Spectral gap of a quantum graph with seven vertices and twelve wires

The wires are AB, AD, BD, CD, CE, DF, EG, FG of length 1; AC, BE, BG, EF of length 2. The Hamiltonian is −d²/dx², with ψ continuous and outgoing slopes that add up to zero at each vertex, so λ₁ = 0. Bound the gap λ₂. How far does it rise when two vertices are merged?

Bounds are rounded outwards (lower ones down, upper ones up). Percentages and ratios come from the printed bounds.

No single cut disconnects the graph, so rearrangement compares it with a ring of the same length 16: λ₂ ≥ π²/64 ≥ 0.154.

From above, take ψ linear on each wire, with A = 11, B = 4, C = 5, D = 5, E = −7, F = −8, G = −10.

wire | ℓ | ∫ψ′² | ∫ψ | ∫ψ²
AB | 1 | 49 | 15/2 | 181/3
AC | 2 | 18 | 16 | 134
AD | 1 | 36 | 8 | 67
BD | 1 | 1 | 9/2 | 61/3
BE | 2 | 121/2 | −3 | 74/3
BG | 2 | 98 | −6 | 152/3
CD | 1 | 0 | 5 | 25
CE | 1 | 144 | −1 | 13
DF | 1 | 169 | −3/2 | 49/3
EF | 2 | 1/2 | −15 | 338/3
EG | 1 | 9 | −17/2 | 73
FG | 1 | 4 | −9 | 244/3
all | 16 | 589 | −3 | 2035/3

With its mean removed, λ₂ ≤ 589/(2035/3 − (−3)²/16) = 28272/32533 ≤ 0.8691.

On all such functions, ∫ψ′² − 0.84∫ψ² has the diagonal (1.38, 1.32, 1.38, 2.88, 1.32, 1.38, 1.38) and the off-diagonals −1.14 for ℓ = 1 and −0.78 for ℓ = 2. Of its pivots 1.38, 0.378, −0.158, 170, 1.65, 1.33, 0.188, one is negative, so these functions' gap exceeds 0.84. The rest of a general ψ vanishes at the vertices, adds its energy without a cross term, and costs at least π²/4. By Cauchy–Schwarz, 1/λ₂ ≤ 1/0.84 + 4/π², so λ₂ ≥ 0.6266. Dividing the wires into equal elements, the same two arguments give:

length | nodes | lower | upper | width/upper | time
1 | 11 | 0.728 | 0.787 | 7.5% | 1 ms
1/2 | 27 | 0.737 | 0.752 | 2.0% | 2 ms
1/4 | 59 | 0.7390 | 0.7426 | 0.48% | 3 ms
1/8 | 123 | 0.73949 | 0.74037 | 0.12% | 9 ms

On a wire of length ℓ, a solution of energy k² is fixed by its end values, which allows an exact count. The number of levels below k² is Σ⌊kℓ/π⌋ plus the number of negative Gaussian pivots of the vertex matrix with diagonal Σ cot kℓ and off-diagonals −1/sin kℓ.

Here every kℓ is below π, so only the pivots count.

k | pivots, A to G | count
0.86003 | 1.57, 0.313, −1.38, 38.9, 1.88, 1.44, 2.7×10⁻⁵ | 1
0.86004 | 1.57, 0.313, −1.38, 38.9, 1.88, 1.44, −0.00018 | 2

The count alone gives 0.739651 ≤ λ₂ ≤ 0.739669, and its lower bound is 4.8 times the first one.

Merging is one constraint, so the new gap lies between λ₂ and λ₃. The same count gives λ₃ ≤ 1.119, and is repeated for seven of the 21 pairs, starting where the trial ψ differs most.

merged | trial ψ at its vertices | new λ₂ ≥ | new λ₂ ≤ | change of midpoint
A with G | 11, −10 | 1.1096 | 1.1097 | +50%
C with G | 5, −10 | 0.91147 | 0.91148 | +23%
C with F | 5, −8 | 0.91087 | 0.91088 | +23%
C with E | 5, −7 | 0.96576 | 0.96577 | +31%
A with B | 11, 4 | 0.80995 | 0.80996 | +9.5%
E with G | −7, −10 | 0.75142 | 0.75143 | +1.6%
B with D | 4, 5 | 0.74167 | 0.74168 | +0.27%

Among these, the largest rise is 50%, for A with G.